Shooting with a truncated series for a Coulomb-plus-linear potential in three dimensions

(a) A particle in three dimensions has H = −∇² + V with V = r − 4/r (ħ²/2m = 1). E₀ is its lowest energy with angular momentum ℓ = 3. Enclose E₀ with a few terms of a Taylor series.
(b) As in (a), with V = r − 10/r.

Bounds are rounded outwards (lower ones down, upper ones up). Gaps and percentages come from the rounded numbers as printed.

(a) Writing ψ = r³Yf(r), with Y a spherical harmonic, makes f a radial function in 9 dimensions, with ∇²f = f″ + 8f′/r and weight r⁸.

Solve (H − E)Pφ = 0 by a series P = Σcₙrⁿ with c₀ = 1, and cut it off, leaving (H − E)Pφ = Rφ. If P > 0 and R ≥ 0, Barta's inequality gives E₀ ≥ E. If R ≤ 0 up to a first zero of P, then Pφ cut off there is a trial state, and E₀ ≤ E.

With E = 7/2 and φ = e^(−2r), n(n + 7)cₙ = (4n + 8)cₙ₋₁ − (15/2)cₙ₋₂ + cₙ₋₃. So c₁ = 12/8 = 3/2 and c₂ = (24 − 15/2)/18 = 11/12. Stopping there,
  P = 11r²/12 + 3r/2 + 1 > 0
  R = 11r³/12 − 43r²/8 + 97r/12 = (11/12)r(r − 129/44)² + 431r/2112 ≥ 0
so E₀ ≥ 7/2 = 3.5.

With E = 13/3 and φ = e^(−3r/2), n(n + 7)cₙ = (3n + 5)cₙ₋₁ − (79/12)cₙ₋₂ + cₙ₋₃. So c₁ = 8/8 = 1, c₂ = (11 − 79/12)/18 = 53/216 and c₃ = (371/108 − 79/12 + 1)/30 = −29/405. Stopping there,
  P(8) = 1 + 8 + 424/27 − 14848/405 < 0
  −R = 29r⁴/405 − 6967r³/9720 + 2639r²/1440 = (29/405)r²(r − 5)² + r²(551/12960 − 7r/9720) ≥ 0 up to r = 8
so E₀ ≤ 13/3 < 4.34.

So 3.50 ≤ E₀ ≤ 4.34, a gap of 38% of the kinetic energy (2.21). Numerically (uncertified) E₀ ≈ 3.682. On the same scale the lower bound misses it by 8.2%, and the upper by 30%.

(b) With E = 1 and φ = e^(−5r/2), n(n + 7)cₙ = (5n + 5)cₙ₋₁ − (29/4)cₙ₋₂ + cₙ₋₃. So c₁ = 10/8 = 5/4 and c₂ = (75/4 − 29/4)/18 = 23/36. Stopping there,
  P = 23r²/36 + 5r/4 + 1 > 0
  R = 23r³/36 − 487r²/144 + 679r/144 = (23/36)r(r − 487/184)² + 12703r/52992 ≥ 0
so E₀ ≥ 1.

With E = 5/3 and φ = e^(−3r/2), n(n + 7)cₙ = (3n − 1)cₙ₋₁ − (47/12)cₙ₋₂ + cₙ₋₃. So c₁ = 2/8 = 1/4 and c₂ = (5/4 − 47/12)/18 = −4/27. Stopping there,
  P(5) = 1 + 5/4 − 100/27 < 0
  −R = 4r³/27 − 269r²/324 + 503r/432 = (4/27)r(r − 269/96)² + 71r/62208 ≥ 0 up to r = 5
so E₀ ≤ 5/3 < 1.667.

With E = 5/4 and φ = e^(−5r/2), n(n + 7)cₙ = (5n + 5)cₙ₋₁ − (15/2)cₙ₋₂ + cₙ₋₃. So c₁ = 10/8 = 5/4, c₂ = (75/4 − 15/2)/18 = 5/8, c₃ = (25/2 − 75/8 + 1)/30 = 11/80, c₄ = (55/16 − 75/16 + 5/4)/44 = 0 and c₅ = (−33/32 + 5/8)/60 = −13/1920. Stopping there,
  P(8) = 1 + 10 + 40 + 352/5 − 3328/15 < 0
  −R = 13r⁶/1920 − 13r⁵/256 + 191r⁴/1920 = (13/1920)r⁴(r − 15/4)² + 131r⁴/30720 ≥ 0 up to r = 8
so E₀ ≤ 5/4 = 1.25.

So 1.000 ≤ E₀ ≤ 1.250, a gap of 7.1% of the kinetic energy (3.51). Numerically (uncertified) E₀ ≈ 1.1951. On the same scale the lower bound misses it by 5.6%, and the upper bounds 1.667 and 1.250 by 13% and 1.6%.